Slowest relaxation of partner exchange among dimers of three kinds of atom

N particles react by
A + C ⇌ 2B, k = 18 forward, 4 back
A + E ⇌ B + D, k = 6 forward, 1 back
A + F ⇌ 2D, k = 2 forward, 1 back
B + E ⇌ C + D, k = 4 forward, 3 back
B + F ⇌ D + E, k = 3 forward, 9 back
C + F ⇌ 2E, k = 2 forward, 8 back
at rates k·nn′/N, or k·n(n − 1)/N for like reactants. Bound the master equation's least nonzero decay rate Δ, over all compositions, as N → ∞.

All bounds are rounded outwards (lower ones down, upper ones up). The percentage width comes from the printed bounds.

Write dp/dt = −Hp/N. Detailed balance holds at A:B:C:D:E:F = 1:3:2:2:1:2, so H is similar to a sum of positive terms hᵢⱼ, one for each pair of particles. It conserves n(B) + 2n(C) + n(E) and n(B) + 2n(C) − n(D) − 2n(F). Two particles: H = [[18,−8], [−18,8]] on AC,BB; H = [[6,−1], [−6,1]] on AE,BD; H = [[2,−2], [−2,2]] on AF,DD; H = [[4,−3], [−4,3]] on BE,CD; H = [[3,−9], [−3,9]] on BF,DE; H = [[2,−16], [−2,16]] on CF,EE; and H = 0 on any other pair. So a pair term has norm 26.

Upper bounds. The fractions obey a′ = −18ac − 6ae − 2af + 4b² + bd + d², b′ = 36ac + 6ae − 8b² − bd − 4be − 3bf + 3cd + 9de, c′ = −18ac + 4b² + 4be − 3cd − 2cf + 8e², d′ = 6ae + 4af − bd + 4be + 3bf − 3cd − 2d² − 9de, e′ = −6ae + bd − 4be + 3bf + 3cd + 4cf − 9de − 16e², f′ = −2af − 3bf − 2cf + d² + 9de + 8e². Near an equilibrium, linear observables are eigenfunctions up to an error of order 1/√N, so each nonzero eigenvalue x of the linearized dynamics is at least Δ. Among the species present, its matrix is minus the Jacobian. For absent species it is instead minus the rate matrix of one such particle in that background, which counts as lost when a reaction leaves two of them. A search for equilibria with low x gave these examples. By composition A:B:C:D:E:F,
1:0:0:0:0:0 has [[0,0,0,0,0,0], [0,0,0,0,0,0], [0,0,18,0,0,0], [0,0,0,0,0,0], [0,0,0,0,6,0], [0,0,0,0,0,2]], x³(x − 2)(x − 6)(x − 18) = 0, so Δ ≤ 2.
0:0:1:0:0:0 has [[18,0,0,0,0,0], [0,0,0,0,0,0], [0,0,0,0,0,0], [0,0,0,3,0,0], [0,0,0,0,0,0], [0,0,0,0,0,2]], x³(x − 2)(x − 3)(x − 18) = 0, so Δ ≤ 2.
0:0:0:0:0:1 has [[2,0,0,0,0,0], [0,3,0,0,0,0], [0,0,2,0,0,0], [0,0,0,0,0,0], [0,0,0,0,0,0], [0,0,0,0,0,0]], x³(x − 2)²(x − 3) = 0, so Δ ≤ 2.
1:18:72:0:0:0 has [[1296,−144,18,0,0,0], [−2592,288,−36,0,0,0], [1296,−144,18,0,0,0], [0,0,0,234,−78,0], [0,0,0,−234,78,0], [0,0,0,0,0,200]]/91, x³(91x − 200)(7x − 24)(91x − 1602) = 0, so Δ ≤ 200/91.
1:0:0:12:0:72 has [[144,0,0,−24,0,2], [0,228,0,0,−114,0], [0,0,198,0,0,0], [−288,0,0,48,0,−4], [0,−228,0,0,114,0], [144,0,0,−24,0,2]]/85, x³(85x − 194)(85x − 198)(85x − 342) = 0, so Δ ≤ 194/85.
32:12:1:384:24:2304 has [[4770,−480,576,−780,192,64], [−180,7584,−2304,−207,−3600,36], [18,−192,6336,3,−432,2], [−9360,−6624,1152,1767,3216,−164], [144,−7200,−10368,201,4464,−40], [4608,6912,4608,−984,−3840,102]]/2757, so Δ ≤ 2.316.

Lower bounds. H² sums products of pair terms that coincide (≥ 0), share one particle (T) or are disjoint (R ≥ 0). If T + tR ≥ κH for n particles and some fixed t, averaging over the n-subsets of N particles gives T + tR(n − 3)/(N − 3) ≥ κH(N − 2)/(n − 2). For large N the left side is at most H², so Δ ≥ κ/(n − 2). For n = 3, κ is the least generalized eigenvalue away from the zero mode. On the worst classes of connected states on which H acts, leaving out repeated spectra:
AAE,ABD: H = [[12,−1], [−12,1]], T = [[72,−6], [−72,6]], κ = 6
AAF,ADD: H = [[4,−2], [−4,2]], T = [[8,−4], [−8,4]], κ = 2
ABC,BBB: H = [[18,−24], [−18,24]], T = [[288,−384], [−288,384]], κ = 16
ABE,ACD,BBD: H = [[10,−3,−2], [−4,21,−8], [−6,−18,10]], T = [[54,−36,−2], [−48,108,−32], [−6,−72,34]], 11κ² − 107κ + 228 = 0, κ = 3.153
ABF,ADE,BDD: H = [[5,−9,−2], [−3,15,−2], [−2,−6,4]], T = [[12,−60,8], [−20,114,−18], [8,−54,10]], 8κ² − 65κ + 28 = 0, κ = (65 − √3329)/16
ACE,BBE,BCD: H = [[24,−8,−1], [−18,16,−3], [−6,−8,4]], T = [[216,−104,3], [−234,160,−21], [18,−56,18]], 5κ² − 74κ + 213 = 0, κ = (37 − 4√19)/5
ACF,AEE,BBF,BDE,CDD: H = [[22,−16,−8,0,−2], [−2,28,0,−1,0], [−18,0,14,−9,0], [0,−12,−6,14,−6], [−2,0,0,−4,8]], T = [[152,−512,−80,96,−52], [−64,456,22,−35,10], [−180,396,114,−144,90], [144,−420,−96,143,−90], [−52,80,40,−60,42]], 329κ⁴ − 10190κ³ + 78082κ² − 103093κ + 12216 = 0, κ = 0.1313
ADF,DDD: H = [[2,−6], [−2,6]], T = [[8,−24], [−8,24]], κ = 4
AEF,BDF,DDE: H = [[8,−1,−2], [−6,4,−18], [−2,−3,20]], T = [[24,1,−30], [6,33,−204], [−30,−34,234]], 13κ² − 186κ + 393 = 0, κ = (93 − 2√885)/13
BCE,CCD: H = [[4,−6], [−4,6]], T = [[12,−18], [−12,18]], κ = 3
BCF,BEE,CDE: H = [[5,−16,−9], [−2,24,−3], [−3,−8,12]], T = [[12,−104,3], [−13,288,−69], [1,−184,66]], 11κ² − 164κ + 263 = 0, κ = (82 − √3831)/11
BEF,CDF,DEE: H = [[7,−3,−18], [−4,5,−16], [−3,−2,34]], T = [[51,21,−474], [28,12,−264], [−79,−33,738]], 23κ² − 507κ + 24 = 0, κ = 0.04744
So Δ ≥ 0.0474.
For n = 4, t = 1, κ is the least generalized eigenvalue away from the zero mode. On the worst classes of connected states on which H acts, leaving out repeated spectra:
AACF,AAEE,ABBF,ABDE,ACDD,BBDD: H = [[42,−16,−8,0,−2,0], [−2,40,0,−1,0,0], [−36,0,16,−9,0,−2], [0,−24,−6,20,−6,−4], [−4,0,0,−4,26,−8], [0,0,−2,−6,−18,14]], T + R = [[1104,−1024,−256,96,−128,32], [−128,1200,22,−53,10,4], [−1152,792,314,−204,162,−16], [288,−1272,−136,341,−162,−48], [−256,160,72,−108,334,−96], [144,144,−16,−72,−216,124]], κ = 2.026
ABCF,ABEE,ACDE,BBBF,BBDE,BCDD: H = [[25,−16,−9,−24,0,−2], [−2,36,−3,0,−2,0], [−3,−8,36,0,−8,−2], [−18,0,0,33,−9,0], [0,−12,−18,−9,27,−6], [−2,0,−6,0,−8,10]], T + R = [[572,−616,−381,−768,336,−44], [−77,948,−141,66,−88,22], [−127,−376,864,144,−264,−24], [−576,396,324,870,−432,90], [252,−528,−594,−432,640,−144], [−44,176,−72,120,−192,100]], κ = 1.895
BEFF,CDFF,DEEF: H = [[10,−3,−18], [−4,7,−16], [−6,−4,34]], T + R = [[120,42,−528], [56,32,−296], [−176,−74,824]], 29κ² − 748κ + 744 = 0, κ = 1.036
So Δ ≥ 0.518.

Lower bounds on Δ as n grows. Knabe's version uses only the n-particle gap ε and the pair term's norm, and the other columns are κ/(n − 2):
n | largest matrix | gap ε of H ≥ | Knabe (ε − 26)/(n − 2) | t = 0 | t = 1 | t = 100 | seconds
3 | 5 | 6 | none | 0.0474 | 0.0474 | 0.0474 | 0.1
4 | 6 | 8 | none | 0.518 | 0.518 | 0.518 | 0.2
5 | 9 | 10 | none | 0.822 | 0.822 | 0.822 | 0.4
7 | 18 | 14 | none | 1.19 | 1.19 | 1.19 | 0.8
10 | 40 | 20 | none | 1.39 | 1.47 | 1.47 | 2

So 1.47 ≤ Δ ≤ 2, a width of 27% of the upper bound. A worst state (uncertified) at n = 10, t = 100 has mean composition ≈0:4:6:6:5:79%, against 0:0:0:0:0:100% for the nearest tied best equilibrium above.